Exactly solvable pieces for the spin-1 Heisenberg model on a modulated kagome lattice, J = (1/3, 1, 3/4, 3/4)

Spins 1 sit on an infinite kagome lattice with a periodic pattern of couplings. Its 2D cell has nine sites (A1 to A6, B1 to B3), and B2(0,1) is B2 shifted by (0,1) cells. Each cell's 18 bonds form four symmetry classes:
class 1, J₁ = 1/3: A1–A2, A3–A5, A4–A6 (making dimers)
class 2, J₂ = 1: A1–B1, A2–B1, A3–B2, A4–B3, A5–B2, A6–B3 (making three-site paths)
class 3, J₃ = 3/4: B1–B2(0,1), B1–B3(−1,1), B2–B3(−1,0) (making triangles)
class 4, J₄ = 3/4: A1–A3, A1–A4, A2–A5(1,0), A2–A6(0,1), A3–A4, A5–A6(−1,1) (making triangles)
H = Σ J Sᵢ·Sⱼ counts each bond once, with ħ = 1. Bound the ground-state energy per site, e.

Decimal bounds are rounded outwards (lower ones down, upper ones up). Gaps and percentages come from the printed numbers.

Let cₖ be the mean of ⟨S·S⟩ over class k. The classes have 1/3, 2/3, 1/3 and 2/3 bonds per site, so e = (1/9)c₁ + (2/3)c₂ + (1/4)c₃ + (1/2)c₄. An operator inequality on a small piece, averaged over its symmetry copies, constrains c₁, c₂, c₃ and c₄ in any state. Minimizing e under such constraints gives a lower bound. A piece's sites are numbered as listed, and a sum of spins shares its letter with its quantum number.

Single bonds allow −2 ≤ c₁, c₂, c₃, c₄ ≤ 1, so e ≥ −55/18, with the optimum c = (−2, −2, −2, −2).

Stars.
(a) On the three-arm star {A1, A3, A4, B1}, K = S₂+S₃+S₄ and T = S₁+K give S₁·K = (1/2)T(T+1) − (1/2)K(K+1) − 1, with minimum −4 at (K, T) = (3, 2) (next −3 at (2, 1), then −2 at (1, 0)). Its bonds 1–4 (class 2) and 1–2, 1–3 (class 4) give c₂ + 2c₄ ≥ −4, which the last optimum's −6 violates.
(b) The three-arm star {B1, A1, A2, B2(0,1)} has the levels of (a). Its bonds 1–2, 1–3 (class 2) and 1–4 (class 3) give 2c₂ + c₃ ≥ −4, which the last optimum's −6 violates.
(c) On the four-arm star {B1, A1, A2, B2(0,1), B3(−1,1)}, K = S₂+S₃+S₄+S₅ and T = S₁+K give S₁·K = (1/2)T(T+1) − (1/2)K(K+1) − 1, with minimum −5 at (K, T) = (4, 3) (next −4 at (3, 2), then −3 at (2, 1)). Its bonds 1–2, 1–3 (class 2) and 1–4, 1–5 (class 3) give 2c₂ + 2c₃ ≥ −5, which the last optimum's −8 violates.
(d) The four-arm star {A1, A2, A3, A4, B1} has the levels of (c). Its bonds 1–2 (class 1), 1–5 (class 2) and 1–3, 1–4 (class 4) give c₁ + c₂ + 2c₄ ≥ −5, which the last optimum's −8 violates.
By (a), (b), (c) and (d), e = (5/36)(c₂ + 2c₄) + (1/6)(2c₂ + c₃) + (1/24)(2c₂ + 2c₃) + (1/9)(c₁ + c₂ + 2c₄) ≥ −5/9 − 2/3 − 5/24 − 5/9 = −143/72, now at c = (−1, −3/2, −1, −5/4).

Simplices.
(e) On the triangle {A1, A2, B1}, T = S₁+S₂+S₃ gives S₁·S₂ + S₁·S₃ + S₂·S₃ = (1/2)T(T+1) − 3, with minimum −3 at T = 0 (next −2 at 1, then 0 at 2). Its bonds 1–2 (class 1) and 1–3, 2–3 (class 2) give c₁ + 2c₂ ≥ −3, which the last optimum's −4 violates.
(f) The triangle {A1, A3, A4} has the levels of (e). Its three bonds of class 4 give 3c₄ ≥ −3, which the last optimum's −15/4 violates.
The new optimum also rests on a piece of an earlier kind.
(g) On the two-arm star {B1, A1, A2}, K = S₂+S₃ and T = S₁+K give S₁·K = (1/2)T(T+1) − (1/2)K(K+1) − 1, with minimum −3 at (K, T) = (2, 1) (next −2 at (1, 0), then −1 at (1, 1) and (2, 2)). Its two bonds of class 2 give 2c₂ ≥ −3, which the last optimum's −3 just meets.
By (g), (c), (e) and (f), e = (7/72)(2c₂) + (1/8)(2c₂ + 2c₃) + (1/9)(c₁ + 2c₂) + (1/6)(3c₄) ≥ −7/24 − 5/8 − 1/3 − 1/2 = −7/4, now at c = (0, −3/2, −1, −1).

Pieces with weighted inner bonds.
(h) On the triangle {B1, A1, A2}, K = S₂+S₃ and T = S₁+K give 2S₁·K + S₂·S₃ = T(T+1) − (1/2)K(K+1) − 4, with minimum −5 at (K, T) = (1, 0) and (2, 1) (next −3 at (1, 1), then −2 at (0, 1)). Its bonds 2–3 (class 1) and 1–2, 1–3 (class 2), counted with their weights, give c₁ + 4c₂ ≥ −5, which the last optimum's −6 violates.
(i) On the tailed triangle {A1, B1, A3, A4}, K = S₃+S₄, L = S₂+K and T = S₁+L give 2S₁·L + S₃·S₄ = T(T+1) − L(L+1) + (1/2)K(K+1) − 4, with minimum −7 at (K, L, T) = (1, 2, 1) and (2, 3, 2) (next −6 at (0, 1, 0)). Its bonds 1–2 (class 2) and 1–3, 1–4, 3–4 (class 4), counted with their weights, give 2c₂ + 5c₄ ≥ −7, which the last optimum's −8 violates.
(j) On the 5-site piece {B1, A1, A2, B2(0,1), B3(−1,1)}, K = S₄+S₅, L = S₂+S₃+K and T = S₁+L give 2S₁·L + S₄·S₅ = T(T+1) − L(L+1) + (1/2)K(K+1) − 4, with minimum −9 at (K, L, T) = (1, 3, 2) and (2, 4, 3) (next −8 at (0, 2, 1)). Its bonds 1–2, 1–3 (class 2) and 1–4, 1–5, 4–5 (class 3), counted with their weights, give 4c₂ + 5c₃ ≥ −9, which the last optimum's −11 violates.
(k) On the bow tie {B1, A1, A2, B2(0,1), B3(−1,1)}, K = S₂+S₃, L = S₄+S₅, M = K+L and T = S₁+M give 2S₁·M + S₄·S₅ + S₂·S₃ = T(T+1) − M(M+1) + (1/2)L(L+1) + (1/2)K(K+1) − 6, with minimum −8 at (K, L, M, T) = (1, 1, 2, 1), (1, 2, 3, 2) and (2, 2, 4, 3) (next −7 at (0, 1, 1, 0) and (0, 2, 2, 1)), up to swapping like groups of sites. Its bonds 2–3 (class 1), 1–2, 1–3 (class 2) and 1–4, 1–5, 4–5 (class 3), counted with their weights, give c₁ + 4c₂ + 5c₃ ≥ −8, which the last optimum's −11 violates.
By (h), (i), (j) and (k), e = (1/15)(c₁ + 4c₂) + (1/10)(2c₂ + 5c₄) + (1/180)(4c₂ + 5c₃) + (2/45)(c₁ + 4c₂ + 5c₃) ≥ −1/3 − 7/10 − 1/20 − 16/45 = −259/180, now at c = (1, −3/2, −3/5, −4/5).

Trial states give upper bounds.
Point the spins in a plane, with A1 at 0°, A2 at 0°, A3 at 120°, A4 at 240°, A5 at 120°, A6 at 240°, B1 at 180°, B2 at 300°, B3 at 60° in every cell. Then c₁ = cos 0°, c₂ = cos 180°, c₃ = cos 120° and c₄ = cos 120°, so e ≤ −67/72 < −0.9305.
Put A4, A6, B1 and B2 down and A1, A2, A3, A5 and B3 up in every cell. Then 0 of 3, 6 of 6, 2 of 3 and 4 of 6 bonds are antiparallel, so c = (1, −1, −1/3, −1/3) and e ≤ −29/36 < −0.8055.
On each antiparallel bond, with i up and j down, now apply exp(−2iθ SˣᵢSʸⱼ), and write s = sin θ, u = cos θ. These gates commute, and a partner of spin S shortens a site's mean spin by u^(2S). Summing 2S over a site's partners gives m = 4 (A1, A2, A3, A5), 6 (A4, A6, B1, B2) and 8 (B3). With g = uᵐ⁻¹, a gated bond's ⟨S·S⟩ is multiplied by gᵢgⱼ + s(gᵢ + gⱼ), and any other's by u^(2S) for each partner that its ends don't share:
  c₁ = (2/3)u⁴ + (1/3)u⁸
  c₂ = −(2/3)u⁸ − (1/3)u¹² − (2/3)su³ − su⁵ − (1/3)su⁷
  c₃ = (1/3)u⁸ − (2/3)u¹² − (2/3)su⁵ − (2/3)su⁷
  c₄ = (1/3)u⁴ − (2/3)u⁸ − (2/3)su³ − (2/3)su⁵
At s = 0.22, c ≈ (0.87703, −1.18632, −0.47455, −0.51053) and e ≤ −1.0673.
Or isolate the triangle {A1, A3, A4} and the bonds {A2, B1}, {A5, B2} and {A6, B3}, repeated in every cell. Rotation-averaged ground states make all other bonds vanish. On {A1, A3, A4}, T = S₁+S₂+S₃ gives (3/4)(S₁·S₂ + S₁·S₃ + S₂·S₃) = (3/8)T(T+1) − 9/4, with minimum −9/4 at T = 0. So e ≤ (−9/4 − 3 × 2)/9 = −11/12 < −0.9166.

Each row keeps the pieces above it, except in the last column. Gaps run from the exact fractions above to the −1.0673 of the gated state, relative to its magnitude.
pieces added | inequalities kept for these pieces (the strongest for each left side) | e ≥ | gap | e ≥ from these and single bonds
single bonds | 8 | −3.0556 | 186% | −3.0556
stars | 13 | −1.9862 | 86% | −1.9862
simplices | 3 | −1.7500 | 64% | −1.9723
pieces with weighted inner bonds | 60 | −1.4389 | 35% | −1.4389
The last column also rests on:
  3c₃ ≥ −3, from equal weights on the triangle {B1, B2(0,1), B3(−1,1)}
  for simplices, e = (4/9)c₂ + (1/12)(3c₃) + (1/9)(c₁ + 2c₂) + (1/6)(3c₄) ≥ −8/9 − 1/4 − 1/3 − 1/2 = −71/36
Of the inequalities kept in all rows together, 64 aren't printed above, as no bound in the table needs them.

So −1.4389 ≤ e ≤ −1.0673. The gated state leaves slack 1.1318 in (h), 2.0747 in (i), 1.8820 in (j) and 1.7590 in (k). Multiplied by 1/15, 1/10, 1/180 and 2/45, that is 20%, 56%, 3% and 21% of the gap of 0.3716. With e ≤ −1.0673, single bonds and the lettered inequalities force −1.500 ≤ c₂ ≤ −0.096; −1.409 ≤ c₃ ≤ 0.887; −1.000 ≤ c₄ ≤ −0.056.

Varying J₁ alone also uses:
  2c₁ + 2c₂ ≥ −4, from weights 2 (2–3) and 1 (1–2, 1–3) on the triangle {B1, A1, A2}
  2c₁ + 5c₄ ≥ −7, from weights 2 (1–2, 1–3, 1–4) and 1 (3–4) on the tailed triangle {A1, A2, A3, A4}
  2c₁ + 3c₂ + 5c₄ ≥ −8, from weights 2 (1–2, 1–3, 1–4, 1–5) and 1 (2–3, 4–5) on the bow tie {A1, A2, B1, A3, A4}
  2c₁ + 4c₂ + 5c₄ ≥ −9, from weights 2 (1–2, 1–3, 1–4, 1–5, 4–5) and 1 (2–3) on the bow tie {A1, A3, A4, A2, B1}
  2c₁ + 4c₂ + 5c₃ ≥ −9, from weights 2 (1–2, 1–3, 1–4, 1–5, 4–5) and 1 (2–3) on the bow tie {B1, B2(0,1), B3(−1,1), A1, A2}
The bound is then a broken line:
J₁ | optimal c | e ≥
0 to 7/20 | (1, −3/2, −3/5, −4/5) | −31/20 + (1/3)J₁
7/20 to 4/5 | (1/3, −4/3, −3/5, −13/15) | −53/36 + (1/9)J₁
4/5 to 7/5 | (−1, −1, −3/5, −3/5) | −67/60 − (1/3)J₁
7/5 to 2 | (−5/3, −1/3, −13/15, −11/15) | −29/36 − (5/9)J₁